Ground state of 6 particles with the Riesz repulsion 1/r² on a prolate spheroid

6 identical classical particles lie on the spheroid ρ² + (z/1.5)² = 1 (ρ is the distance from the z axis). Each of the 15 pairs adds v = 1/r², with r the straight-line distance. Enclose the lowest energy E₀ over all configurations.

Bounds are rounded outwards (lower ones down, upper ones up) after allowing for numerical error, which can move even a round value. Gaps come from the printed bounds.

The tangent in r² at r = 2.32 gives v ≥ 0.37158 − 0.034519r² (rounded outwards). All points lie in a ball of squared radius 2.25, so Σ_pairs r² ≤ 81, and E₀ ≥ 2.77. A regular 6-gon at ρ = 1 has the distances 1, 1.732, 2. Unrounded, they give v = 1.000, 0.3333, 0.2500, so E₀ ≤ 8.76.

The best of 600 numerical descents (point group C2v), with its particles grouped by place on the meridian, and with distances and energies from the unrounded positions:
particles | ρ | z | azimuths φ (°) | nearest r | Σv within
1 | 0.368 | 1.395 | 65 | 1.346 | 0
1 | 0.843 | 0.807 | 245 | 1.346 | 0
2 | 1 | 0 | 0 129 | 1.663 | 0.30655
1 | 0.843 | −0.807 | 245 | 1.346 | 0
1 | 0.368 | −1.395 | 65 | 1.346 | 0
Pairs between rows add 0.55189 (1 with 2), 0.72345 (1 with 3), 0.15838 (1 with 4), 0.12852 (1 with 5), 0.64811 (2 with 3), 0.38391 (2 with 4), 0.15838 (2 with 5), 0.64811 (3 with 4), 0.72345 (3 with 5), 0.55189 (4 with 5). The total, verified and rounded up, gives E₀ ≤ 4.9827.

Let K(x, x′) = Σ_m K_m(s, s′) cos m(φ − φ′), s being the place on the meridian. If each K_m is a positive semidefinite form in a few functions of s, then Σ_ij K, with i = j included, is a sum of squares. Subtracting it and sharing the one-body terms among the pairs gives E₀ ≥ 15 min [v − 2K(x, x′) + W(x) + W(x′)] with W = −K(x, x)/5. With functions adapted to the trial configuration above, a semidefinite program picks K at sampled positions, and the minimum is then bounded rigorously on small cells that cover all positions. Its dual, the relaxed optimum, is a pair distribution that no configuration need have. The table gives its (uncertified) particle count and mean z in zones cut midway between the rows above, omitting zones with under 0.01 and merging neighbours whose means nearly coincide. Gaps are relative to 6a|v′(a)| = 6.58, with a = 1.35 the median nearest distance.
functions for m = 0, 1, … | relaxed optimum | lower bound | gap | seconds
3 1 | 0.69 at 1.22, 2.3 at 0.9, 2.23 at −0.88, 0.78 at −1.21 | 4.352 | 9.6% | 5.3
4 2 1 | 1.37 at 1.5, 0.13 at 0.7, 3 at ≈0, 0.13 at −0.69, 1.37 at −1.5 | 4.701 | 4.3% | 4.4
6 4 2 1 | 0.93 at 1.47, 1.11 at 0.64, 1.9 at 0.01, 1.13 at −0.64, 0.93 at −1.47 | 4.9506 | 0.49% | 5.5
8 6 4 3 2 | 1.01 at 1.4, 0.9 at 0.74, 2.17 at ≈0, 0.91 at −0.75, 1.01 at −1.41 | 4.9639 | 0.29% | 6.0
10 8 7 6 5 3 2 1 | 0.99 at 1.42, 0.91 at 0.77, 2.21 at ≈0, 0.91 at −0.77, 0.98 at −1.42 | 4.9726 | 0.15% | 5.5

Of the best kernel's gap of 0.0101 (with shares from unrounded values), 31% is the trial's Σ_ij K, led by m = 0 (16%), m = 1 (11%) and m = 5 (3%). Passing from sampled positions to whole cells loses 12%, and the rest is pairs above the minimum.

The number n of particles with |z| < 1.5 cos(13π/32) ≈ 0.435 is 2 in the trial and 2.21 in the best kernel's relaxed optimum. Once n is fixed, pairs with two, one or no particles there can have separate minima. For n = 2 a new kernel gives 1 × 0.3311543 + 8 × 0.3313734 + 6 × 0.3318686 ≥ 4.9733. One more kernel is made for n = 0 to 1 together and one for n = 3 to 6 together (23 s in all), and each n takes the best bound from any kernel, the earlier ones included:
n | E, at least
0 | 4.9939
1 | 4.9804
2 | 4.9733
3 | 4.9752
4 | 4.9816
5 to 6 | 4.9855
Bounds above 4.9827 rule out all but n = 1 to 4 for a ground state. In all, 4.9733 ≤ E₀ ≤ 4.9827, a gap of 0.14% against the tangent's 34%.